Do 5pπ and 6gπ cross in BeLi⁶⁺?

An electron in ℝ³ has H = −½Δ − 4/r_A − 3/r_B in atomic units, with A and B fixed R apart. In ξ = (r_A+r_B)/R and η = (r_B−r_A)/R, the level 5pπ has axial angular momentum m = 1, 3 nodes in ξ and no node in η, and 6gπ has m = 1, one node in ξ and 3 nodes in η (the names are those of the united atom). Are their energies E(R) ever equal?

Bounds are rounded outwards (lower ones down, upper ones up). The column "apart by at least" and the percentage come from the printed bounds.

5pπ starts from charge 7's 5p as −49/50 + 0.3136R². At large R, 5pπ becomes A's n = 5 parabolic state with n₁ = 3, n₂ = 0, at −8/25. There it is about −8/25 − 3/R + 135/(8R²).
6gπ starts from charge 7's 6g as −49/72 − 0.006678R². 3pπ, 4dπ, 5fπ and 6gπ never cross, so at large R they end at −8/9 (n = 3 on A), −1/2 (n = 3 on B), −1/2 (n = 4 on A) and −8/25 (n = 5 on A), 6gπ with parabolic numbers n₁ = 1, n₂ = 2. There it is about −8/25 − 3/R − 45/(8R²).
These series put 5pπ lower at small R and 6gπ lower at large R.

With E = −2p²/R², 2r_Ar_B(H−E) is the sum of X = −∂(ξ²−1)∂ + 1/(ξ²−1) + p²(ξ²−1) − 7Rξ on ξ > 1 and Y = −∂(1−η²)∂ + 1/(1−η²) + p²(1−η²) − Rη on |η| < 1. 5pπ pairs X's fourth eigenvalue α with Y's lowest β, and 6gπ the second with the fourth. As α + β grows with p and vanishes at the level, a level is above a trial energy exactly when its α + β > 0 there. On Laguerre and Legendre series, X and Y are diagonal plus a sum of squares. Dropping the squares beyond a cut gives exact floors under α and β, and zeroing the coefficients beyond it gives ceilings.
At R = 2 and p = 1.22, 5pπ has α ≤ −3.9 and β ≤ 3.0, so α + β ≤ −0.9; 6gπ has α ≥ −19.7 and β ≥ 20.7, so α + β ≥ 1. So 5pπ < −2(1.22/2)² < 6gπ.
At R = 3 and p = 1.8, 5pπ has α ≥ −3.3 and β ≥ 3.9, so α + β ≥ 0.6; 6gπ has α ≤ −22.4 and β ≤ 21.8, so α + β ≤ −0.6. So 6gπ < −2(1.8/3)² < 5pπ.
Hence they cross between 2 and 3. At 3, cuts at N Laguerre and L Legendre terms give:
N | L | 6gπ | 5pπ | apart by at least | time
5 | 5 | [−0.787, −0.739] | [−0.751, −0.703] | overlap | 7 ms
6 | 7 | [−0.7412, −0.7410] | [−0.7043, −0.7042] | 0.0367 | 6 ms

Bisecting [2, 3], with cuts that enclose each level to 1/30 of their difference before rounding:
R | 5pπ | 6gπ | lower | N, L (each the larger of the two levels')
2.5 | [−0.736, −0.735] | [−0.725, −0.724] | 5pπ | 6, 7
2.8 | [−0.717, −0.716] | [−0.735, −0.734] | 6gπ | 6, 7
2.6 | [−0.7290, −0.7289] | [−0.7278, −0.7277] | 5pπ | 6, 8
2.7 | [−0.7225, −0.7224] | [−0.7312, −0.7311] | 6gπ | 6, 7
2.65 | [−0.7257, −0.7256] | [−0.7296, −0.7294] | 6gπ | 6, 7
2.62 | [−0.72762, −0.72759] | [−0.72847, −0.72844] | 6gπ | 6, 8
2.61 | [−0.72826, −0.72825] | [−0.72813, −0.72811] | 5pπ | 7, 8
2.615 | [−0.72794, −0.72792] | [−0.72829, −0.72828] | 6gπ | 7, 8
A crossing lies in [2.61, 2.615], a range of 0.19%. The product RE falls as R grows, by the virial theorem, so the energy there is between 2.615×(−0.72793)/2.61 ≥ −0.7294 and 2.61×(−0.72825)/2.615 ≤ −0.7268, using long cuts for 5pπ's floor at 2.615 and its ceiling at 2.61.

There, uncertified, 5pπ has kinetic energy 0.557, ⟨ξ⟩ = 2.90 and ⟨η⟩ = 0.30 in its eigenfunctions of X and Y, and 6gπ has 0.816, 2.80 and −0.03, so the slopes differ by 0.259/2.61 ≈ 0.099. Both have m = 1, yet the non-crossing rule fails, because α is a further conserved quantity: about −3.54 for 5pπ and −21.3 for 6gπ.

Since RE falls, on a stretch [x, y] the difference 5pπ − 6gπ is at least (y × 5pπ's floor at y − x × 6gπ's ceiling at x)/y:
on [4.8, 6], (4.8×0.77 − 6×0.59)/6 ≥ 0.0260;
on [4.07, 4.8], (4.07×0.76 − 4.8×0.63)/4.8 ≥ 0.0144;
on [3.62, 4.07], (3.62×0.75 − 4.07×0.66)/4.07 ≥ 0.00707;
on [3.33, 3.62], (3.33×0.751 − 3.62×0.672)/3.62 ≥ 0.0188;
on [3.13, 3.33], (3.13×0.745 − 3.33×0.687)/3.33 ≥ 0.0132;
on [3, 3.13], (3×0.741 − 3.13×0.697)/3.13 ≥ 0.0132.
That excludes a crossing from 3 to 6.